Bounds on Li₂H₂⁶⁺ (trans chain, R = 1.25 bohr) carried over from other molecules

Two electrons move in the continuum around fixed nuclei: H(1), Li(1), Li(2) and H(2) form a chain with bonds R, bond angles of 120° and a dihedral angle of 180°, where R = 1.25. In atomic units Ĥ = h₁ + h₂ + 1/r₁₂, with h = −∇²/2 − 1/r_H(1) − 3/r_Li(1) − 3/r_Li(2) − 1/r_H(2). Energies omit the nuclear repulsion, 2·3/1.25 + 9/1.25 + 2·3/2.165 + 1/3.307 ≈ 15.074. The point group is C2h, with H(1) at (1.25, 1.08, 0), Li(1) at (0.63, 0, 0), Li(2) at (−0.63, 0, 0) and H(2) at (−1.25, −1.08, 0). How well do certified results for other charges and sizes bound the energy E of its lowest singlet and triplet, with no new integral?

Bounds are rounded outwards (lower ones down, upper ones up), with L/κ and its weighted sum rounded down and the cost of missing charge up. Percentages come from the printed numbers.

Let another molecule have the certified lower bound L, and fit on some of these centres when enlarged κ times. Scaling gives κT − ΣZ/r + 1/r₁₂ ≥ L/κ with its charges Z, where T is the kinetic energy. Averaging over equivalent placings shares those charges out. From a library of solved molecules of comparable charge and size, a linear program picks some, with weights w that use no more repulsion than Ĥ has (Σw ≤ 1), and leave a share t = 1 − Σwκ ≥ 0 of T. If charges totalling z are missing once w is rounded down, they and tT are bounded like a hydrogenic atom, which costs z²/t for singlets and 5z²/(8t) for triplets. Then E is at least Σ wL/κ less that cost. Each row names a molecule, its charges and the centres that it is put on, and κ is the first two centres' distance here over that in the molecule (rounded up if irrational). The linear program is run with molecules of up to two, three and then four centres, and a run is left out if it closes under a tenth of the remaining gap to the direct upper bound below.

singlets of diatomics | L | κ | Z at H(1) | Z at Li(1) | L/κ | w
Li₂⁴⁺ (3, 3) on H(1), Li(2) | −10.670 | 2.165064/3 ≈ 0.72169 | 1.5 | 1.5 | −14.785 | 0.533
B₂⁸⁺ (5, 5) on Li(1), Li(2) | −34.558 | 1.25/1 = 1.25 | 0 | 5 | −27.647 | 0.4
C₂¹⁰⁺ (6, 6) on H(1), Li(2) | −44.857 | 2.165064/1.25 ≈ 1.73206 | 3 | 3 | −25.899 | 0.065
C₂¹⁰⁺ (6, 6) on H(1), Li(2) | −43.354 | 2.165064/1.5 ≈ 1.44338 | 3 | 3 | −30.037 | 0.001
weighted sum |  | 0.99868805 | 0.9975 | 2.9975 | −20.6527 | 0.999

With z = 2·0.0025 + 2·0.0025 and t = 0.00131195, E ≥ −20.6527 − 0.0763 = −20.7290.

singlets of up to three centres | L | κ | Z at H(1) | Z at Li(1) | L/κ | w
He₃⁴⁺ (2, 2, 2) on H(1), Li(1), Li(2) | −7.411 | 1.25/2 = 0.625 | 1 | 2 | −11.858 | 0.433
Li₃⁷⁺ (3, 3, 3) on H(1), Li(1), Li(2) | −16.065 | 1.25/1.5 = 5/6 | 1.5 | 3 | −19.278 | 0.133
Be₂Li⁹⁺ (4, 4, 3) on Li(1), Li(2), H(2) | −32.680 | 1.25/0.8 = 1.5625 | 1.5 | 4 | −20.916 | 0.244
Be₂⁶⁺ (4, 4) on Li(1), Li(2) | −23.854 | 1.25/1 = 1.25 | 0 | 4 | −19.084 | 0.188
weighted sum |  | 4789/4800 | 0.9985 | 2.993 | −16.3898 | 0.998

With z = 2·0.0015 + 2·0.007 and t = 11/4800, E ≥ −16.3898 − 0.1262 = −16.5160.

singlets of up to four centres | L | κ | Z at H(1) | Z at Li(1) | L/κ | w
Li₃⁷⁺ (3, 3, 3) on H(1), Li(1), Li(2) | −16.065 | 1.25/1.5 = 5/6 | 1.5 | 3 | −19.278 | 0.35
Be₂Li⁹⁺ (4, 4, 3) on Li(1), Li(2), H(2) | −32.680 | 1.25/0.8 = 1.5625 | 1.5 | 4 | −20.916 | 0.1
Be₂⁶⁺ (4, 4) on Li(1), Li(2) | −23.854 | 1.25/1 = 1.25 | 0 | 4 | −19.084 | 0.225
He₂H₂⁴⁺ (1, 2, 2, 1) on H(1), Li(1), Li(2), H(2) | −8.435 | 1.25/1.5 = 5/6 | 1 | 2 | −10.122 | 0.325
weighted sum |  | 1 | 1 | 3 | −16.4225 | 1

No charge is missing, so E ≥ −16.4225. From above, the library's best singlet trial function for this shape, that of He₂H₂⁴⁺ (1, 2, 2, 1) on H(1), Li(1), Li(2), H(2), with κ = 5/6, has T ≤ 3.567, 1/r₁₂ ≤ 0.832 and Σ1/r ≥ 1.065 at H(1)/H(2) and 2.675 at Li(1)/Li(2), so E ≤ 3.567/(5/6)² + (0.832 − 2·1.065 − 6·2.675)/(5/6) ≤ −15.681.

triplets of diatomics | L | κ | Z at H(1) | Z at Li(1) | L/κ | w
LiHe³⁺ (3, 2) on Li(1), H(2) | −7.841 | 2.165064/3 ≈ 0.72169 | 1 | 1.5 | −10.865 | 0.03
BeLi⁵⁺ (4, 3) on Li(1), H(2) | −14.909 | 2.165064/2.5 ≈ 0.86603 | 1.5 | 2 | −17.216 | 0.646
B₂⁸⁺ (5, 5) on Li(1), Li(2) | −34.001 | 1.25/1 = 1.25 | 0 | 5 | −27.201 | 0.277
C₂¹⁰⁺ (6, 6) on Li(1), Li(2) | −49.728 | 1.25/0.8 = 1.5625 | 0 | 6 | −31.826 | 0.045
weighted sum |  | 0.99766858 | 0.999 | 2.992 | −20.4144 | 0.998

With z = 2·0.001 + 2·0.008 and t = 0.00233142, E ≥ −20.4144 − 0.0869 = −20.5013.

triplets of up to three centres | L | κ | Z at H(1) | Z at Li(1) | L/κ | w
He₃⁴⁺ (2, 2, 2) on H(1), Li(1), Li(2) | −7.241 | 1.25/2 = 0.625 | 1 | 2 | −11.586 | 0.238
Li₃⁷⁺ (3, 3, 3) on H(1), Li(1), Li(2) | −15.716 | 1.25/1.5 = 5/6 | 1.5 | 3 | −18.860 | 0.268
Be₂Li⁹⁺ (4, 4, 3) on Li(1), Li(2), H(2) | −30.391 | 1.25/0.8 = 1.5625 | 1.5 | 4 | −19.451 | 0.238
Li₂⁴⁺ (3, 3) on Li(1), Li(2) | −12.860 | 1.25/1.25 = 1 | 0 | 3 | −12.860 | 0.253
weighted sum |  | 23927/24000 | 0.997 | 2.991 | −15.6949 | 0.997

With z = 2·0.003 + 2·0.009 and t = 73/24000, E ≥ −15.6949 − 0.1184 = −15.8133. From above, the library's best triplet trial function for this shape, that of He₂H₂⁴⁺ (1, 2, 2, 1) on H(1), Li(1), Li(2), H(2), with κ = 5/6, has T ≤ 4.484, 1/r₁₂ ≤ 0.600 and Σ1/r ≥ 1.103 at H(1)/H(2) and 2.709 at Li(1)/Li(2), so E ≤ 4.484/(5/6)² + (0.600 − 2·1.103 − 6·2.709)/(5/6) ≤ −14.975.

Solving this system directly shows the losses. In brackets is each bound's distance from the direct upper bound, relative to the ionization energy (the ion's ground energy, from a separate trial function, less this level's upper bound: −8.627 + 16.016 = 7.389 for ¹Ag, −8.627 + 15.393 = 6.766 for ³Bu):

spin | direct enclosure | direct, without electron repulsion | carried lower bounds | carried upper bound
singlet | [−16.0161136, −16.0160901] | −17.268 (17%) | −20.7290 (64%), −16.5160 (6.8%), −16.4225 (5.5%) | −15.681 (4.5%)
triplet | [−15.3931837, −15.3931720] | −16.211 (12%) | −20.5013 (75%), −15.8133 (6.2%) | −14.975 (6.2%)